15 + 2 + 1 unequal charges on the sphere S² with the inverse-cube repulsion 1/r³

18 classical particles lie on the unit sphere in ℝ³: 15 of kind A with charge q = 1, 2 of kind B with charge q = 3 and 1 of kind C with charge q = 10. A pair at chord distance r has the energy qq′ times 1/r³. Enclose the lowest total energy E₀.

Bounds are rounded outwards (lower ones down, upper ones up). Unless stated otherwise, gaps come from the printed bounds.

With t = x·y = 1 − r²/2, two unit charges have f(t) = 1/(2 − 2t)^(3/2). The zonal polynomials of S² are P₁ = t, P₂ = (3t² − 1)/2, P₃ = (5t³ − 3t)/2, P₄ = (35t⁴ − 30t² + 3)/8, … By the addition theorem, Σ_ij z_i z_j P_k(t_ij) ≥ 0 for any weights z.

First take z = q. Then any h = Σ c_k P_k ≤ f with c₁, c₂, … ≥ 0 gives E₀ ≥ [961c₀ − 133h(1)]/2, as Σq = 31 and Σq² = 133. That is the Delsarte–Yudin problem for M = 961/133 ≈ 7.226 equal particles. If their low multipoles vanished, a particle's partners would have Σ t^j = M⟨t^j⟩ − 1, with the uniform average ⟨t^j⟩, that is −1, 1.4085, −1, 0.4451, … The best h of degree m touches f at the nodes t of their Gauss or Radau rule, with weights w, and proves 66.5 Σ w f. The table uses the unrounded t and w.
m | t (w) | f(t) | lower bound
1 | −0.161 (6.23) | 0.2828 | 117
2 | −1 (1.38), 0.078 (4.85) | 0.1250, 0.3995 | 140.2
3 | −0.782 (2.13), 0.162 (4.1) | 0.1486, 0.4608 | 146.6

A single h touches f at the same t for all pairs, whatever their charges. Instead give pairs of the kinds a and b their own h_ab = c_ab + Σ G_k[a, b] P_k ≤ f. If the matrices G_k are positive semidefinite, each multipole term T_k = ½ Σ_ij q_i q_j G_k[a_i, a_j] P_k(t_ij) is nonnegative, and E is a constant plus Σ_pairs qq′(f − h_ab) + Σ T_k. A certificate of degree 3, checked in interval arithmetic, is
h_AA = 0.7306 + 1.448 P₁ + 1.207 P₂ + 0.735 P₃
h_AB = 0.6911 + 1.164 P₁ + 0.837 P₂ + 0.412 P₃
h_AC = 0.5458 + 0.712 P₁ + 0.387 P₂ + 0.104 P₃
h_BB = 0.6235 + 0.937 P₁ + 0.582 P₂ + 0.232 P₃
h_BC = 0.4847 + 0.572 P₁ + 0.269 P₂ + 0.058 P₃
The lone C has no pair of its own, and G_k[C, C] = 0.351, 0.125, 0.015. The G_k pass an exact positivity test, with determinants 1.5×10⁻⁶, 1.3×10⁻⁶, 1.6×10⁻⁷. The constant is qq′c_ab for each pair, less ½q² Σ_k G_k[a, a] for each particle:
E₀ ≥ 105 × 0.7306 + 90 × 0.6911 + 150 × 0.5458 + 9 × 0.6235 + 60 × 0.4847 − 7.5 × 3.39 − 9 × 1.751 − 50 × 0.491 = 189.7415.

Semidefinite programs give the best certificates. The middle columns are the dual optimum's nearest shell with at least 0.05 partners, as t (partners), and are uncertified.
degree | A around A | A around B | A around C | B around B | B around C | lower bound | seconds
1 | 0.033 (14) | −0.034 (15) | −0.243 (15) | −0.106 (1) | −0.33 (2) | 124.1 | 0.1
2 | 0.349 (9.76) | 0.256 (12.9) | −0.03 (13.79) | 0.149 (0.96) | −0.181 (0.63) | 159.9 | 0.2
3 | 0.558 (7.39) | 0.438 (7.95) | 0.082 (10.53) | 0.285 (1) | −0.15 (1.08) | 189.9 | 0.2
5 | 0.687 (4.33) | 0.528 (6.78) | 0.277 (8.44) | 0.298 (0.76) | −0.578 (1.33) | 214.13 | 0.4
7 | 0.703 (3.73) | 0.57 (6.5) | 0.319 (7.39) | −0.239 (1) | −0.552 (1.68) | 218.29 | 0.5
12 | 0.704 (3.69) | 0.57 (6.49) | 0.32 (7.35) | −0.229 (1) | −0.543 (1.59) | 218.39 | 1.0
20 | 0.704 (3.69) | 0.57 (6.49) | 0.32 (7.35) | −0.228 (1) | −0.545 (1.6) | 218.40 | 1.7

The best of 800 numerical descents (point group C1) has its nearest pairs in these ranges (up to four in a row).
pairs | t (partners) | energy of all such pairs
A around A | 0.77 to 0.64 (4), 0.26 to −0.15 (4.67), −0.29 to −0.34 (0.53), −0.47 (0.13) | 84.41
A around B | 0.62 to 0.54 (5), 0.07 to −0.16 (5.5), −0.26 (0.5), −0.51 to −0.59 (1.5) | 54.85
A around C | 0.36 to 0.32 (7), −0.22 to −0.28 (4), −0.34 to −0.4 (2), −0.79 to −0.84 (2) | 63.60
B around B | 0.4 (1) | 6.89
B around C | −0.48 (1), −0.91 (1) | 9.92
So 218.40 ≤ E₀ ≤ 219.67. Relative to the upper bound, the gap is 33% with a single h of degree 3, and with matrices 44% at degree 1, 27% at 2, 14% at 3, 2.5% at 5, 0.63% at 7, 0.58% at 12 and 0.58% at 20.

From unrounded values, the last gap comes from f − h on AA pairs (37%), f − h on AB pairs (13%), T₄ (8%), T₁ (7%) and other terms, each no larger (35% in all). In the degree-20 certificate, the top eigenvectors of G₁, G₂, …, times the charges, weight a C 4.05, 2.47, 1.02, −0.19, −1.02, −1.41, −0.98 times as much as an A, against the charge ratio 10.